Temple and Schur bounds for Ni₆ as a triangular antiprism

All 6 sites are Ni²⁺ (s = 1). H = Σ J Sᵢ·Sⱼ over 12 bonds (model values, cm⁻¹):
J = 14 on 2–5
J = 12 on 1–4, 1–5, 2–6, 3–4, 3–6
J = −4 on 1–2, 1–3, 2–3, 4–5, 4–6, 5–6
Bound E(S), the lowest energy of total spin S, and find the ground state's spin.

Bounds are rounded outwards (lower ones down, upper ones up), and the squared elements w and the terms of Schur's sum are rounded up. Errors and differences come from the printed numbers.

With S(…) summing spins, H is H₀ = −4 S₁·S₃ − 4 S(1,3)·S₂ − 4 S₄·S₆ − 4 S(4,6)·S₅ + 12 S(1,2,3)·S(4,5,6) plus V = −12 S₁·S₆ − 12 S₂·S₄ + 2 S₂·S₅ − 12 S₃·S₅. If S(1,3), S(1,2,3), S(4,6) and S(4,5,6) have spins a, b, c and d, H₀ has Kambe's levels ε = −8 b(b+1) − 8 d(d+1) + 6 S(S+1) + 24. Piece by piece,
  −12 S₁·S₆ ≥ −12×1×1 = −12
  −12 S₂·S₄ ≥ −12×1×1 = −12
  2 S₂·S₅ ≥ −2×1×(1 + 1) = −4
  −12 S₃·S₅ ≥ −12×1×1 = −12
So V ≥ −12 − 12 − 4 − 12 = −40.

By Weyl, a sector's nth level is at least its nth ε − 40; ρ is this bound for n = 2. Its first Kambe state has ⟨H⟩ = η ≥ E, where each bond of V adds J × projection factors × the dot product of the groups it joins. V's squared elements w to other states follow from 6j symbols, and only nonzero ones are listed. Temple gives E ≥ η − Σw/(ρ − η) if η < ρ. The Schur complement gives E ≥ L if L < ρ and Σ w/(ε − 40 − L) ≤ η − L.

S = 0, 15 multiplets: (a, b, c, d) = (2, 3, 2, 3) at ε = −168, (1, 2, 1, 2) at −72, (1, 2, 2, 2) at −72, (2, 2, 1, 2) at −72, …
  η = −168 − 12×(1/3)×(1/3)×(−12) − 12×(1/3)×(1/3)×(−12) + 2×(1/3)×(1/3)×(−12) − 12×(1/3)×(1/3)×(−12) = −368/3, between −122.66667 and −122.66666, and ρ = −112.
  To (1, 2, 1, 2) at −72: w = 12²×7/20 = 50.4
  To (1, 2, 2, 2) at −72: w = (−12 − 2×12)²×7/60 = 151.2
  To (2, 2, 1, 2) at −72: w = (−12 − 2×12)²×7/60 = 151.2
  To (2, 2, 2, 2) at −72: w = (−12 + 2×12 + 4×2 + 2×12)²×7/180 < 75.2889
  Temple: E ≥ −122.66667 − 428.0889/10.66666 ≥ −162.81.
  Schur: L = −138.7 works, as 50.4/26.7 + 151.2/26.7 + 151.2/26.7 + 75.2889/26.7 ≤ 1.88765 + 5.66293 + 5.66293 + 2.81981 = 16.03332 ≤ 16.03333.

S = 1, 36 multiplets: (a, b, c, d) = (2, 3, 2, 3) at ε = −156, (1, 2, 2, 3) at −108, (2, 2, 2, 3) at −108, (2, 3, 1, 2) at −108, …
  η = −156 − 12×(1/3)×(1/3)×(−11) − 12×(1/3)×(1/3)×(−11) + 2×(1/3)×(1/3)×(−11) − 12×(1/3)×(1/3)×(−11) = −1030/9, between −114.445 and −114.444, and ρ = −148.
  To (2, 2, 2, 3) at −108: w = (−12 + 2×12 − 2×2 − 12)²×2/81 < 0.3951
  To (2, 3, 2, 2) at −108: w = (−12 − 12 − 2×2 + 2×12)²×2/81 < 0.3951
  To (1, 2, 1, 2) at −60: w = 12²×14/45 = 44.8
  To (1, 2, 2, 2) at −60: w = (−12 − 2×12)²×14/135 = 134.4
  To (2, 2, 1, 2) at −60: w = (−12 − 2×12)²×14/135 = 134.4
  To (2, 2, 2, 2) at −60: w = (−12 + 2×12 + 4×2 + 2×12)²×14/405 < 66.93
  Temple fails, as η ≥ ρ.
  Schur: L = −148.04 works, as 0.3951/0.04 + 0.3951/0.04 + 44.8/48.04 + 134.4/48.04 + 134.4/48.04 + 66.93/48.04 ≤ 9.878 + 9.878 + 0.933 + 2.798 + 2.798 + 1.394 = 27.679 ≤ 33.595.

S = 2, 40 multiplets: (a, b, c, d) = (2, 3, 2, 3) at ε = −132, (1, 2, 2, 3) at −84, (2, 2, 2, 3) at −84, (2, 3, 1, 2) at −84, …
  η = −132 − 12×(1/3)×(1/3)×(−9) − 12×(1/3)×(1/3)×(−9) + 2×(1/3)×(1/3)×(−9) − 12×(1/3)×(1/3)×(−9) = −98, and ρ = −124.
  To (2, 2, 2, 3) at −84: w = (−12 + 2×12 − 2×2 − 12)²×1/15 < 1.067
  To (2, 3, 2, 2) at −84: w = (−12 − 12 − 2×2 + 2×12)²×1/15 < 1.067
  To (1, 2, 1, 2) at −36: w = 12²×6/25 = 34.56
  To (1, 2, 2, 2) at −36: w = (−12 − 2×12)²×2/25 = 103.68
  To (2, 2, 1, 2) at −36: w = (−12 − 2×12)²×2/25 = 103.68
  To (2, 2, 2, 2) at −36: w = (−12 + 2×12 + 4×2 + 2×12)²×2/75 < 51.63
  Temple fails, as η ≥ ρ.
  Schur: L = −124.11 works, as 1.067/0.11 + 1.067/0.11 + 34.56/48.11 + 103.68/48.11 + 103.68/48.11 + 51.63/48.11 ≤ 9.7 + 9.7 + 0.719 + 2.156 + 2.156 + 1.074 = 25.505 ≤ 26.11.

S = 3, 29 multiplets: (a, b, c, d) = (2, 3, 2, 3) at ε = −96, (1, 2, 2, 3) at −48, (2, 2, 2, 3) at −48, (2, 3, 1, 2) at −48, …
  η = −96 − 12×(1/3)×(1/3)×(−6) − 12×(1/3)×(1/3)×(−6) + 2×(1/3)×(1/3)×(−6) − 12×(1/3)×(1/3)×(−6) = −220/3, between −73.334 and −73.333, and ρ = −88.
  To (2, 2, 2, 3) at −48: w = (−12 + 2×12 − 2×2 − 12)²×1/9 < 1.778
  To (2, 3, 2, 2) at −48: w = (−12 − 12 − 2×2 + 2×12)²×1/9 < 1.778
  To (1, 2, 1, 2) at 0: w = 12²×3/20 = 21.6
  To (1, 2, 2, 2) at 0: w = (−12 − 2×12)²×1/20 = 64.8
  To (2, 2, 1, 2) at 0: w = (−12 − 2×12)²×1/20 = 64.8
  To (2, 2, 2, 2) at 0: w = (−12 + 2×12 + 4×2 + 2×12)²×1/60 < 32.27
  Temple fails, as η ≥ ρ.
  Schur: L = −88.32 works, as 1.778/0.32 + 1.778/0.32 + 21.6/48.32 + 64.8/48.32 + 64.8/48.32 + 32.27/48.32 ≤ 5.557 + 5.557 + 0.448 + 1.342 + 1.342 + 0.668 = 14.914 ≤ 14.986.

Diagonalization certifies −128.0380 ≤ E(0) ≤ −128.0379. Errors from that upper end, relative to η − E ≈ −122.66666 + 128.0379 = 5.37124, with Schur and Ritz keeping the lowest Kambe states exactly:
  Weyl: ≥ −208 (1489%)
  Temple: ≥ −162.81 (647%)
  1 state: ≥ −138.7 (199%), ≤ −122.66666 (100%)
  5 states: ≥ −128.33 (5.4%), ≤ −127.72 (5.9%)
  14 states: ≥ −128.0422 (0.080%), ≤ −128.026 (0.22%)
Second-order perturbation theory, −122.66666 − 50.4/96 − 151.2/96 − 151.2/96 − 75.2889/96 ≈ −127.13, is too high by 17% of η − E.

For other spins Weyl gives E(4) ≥ −88 from (2, 3, 2, 3), E(5) ≥ −28 from (2, 3, 2, 3), E(6) ≥ 44 from (2, 3, 2, 3). That leaves S = 0 and 1 open. With every sector diagonalized, E(0) ≤ −128.0379 and any other spin has E ≥ −119.324, so 0 is lowest, by at least 8.7139 cm⁻¹.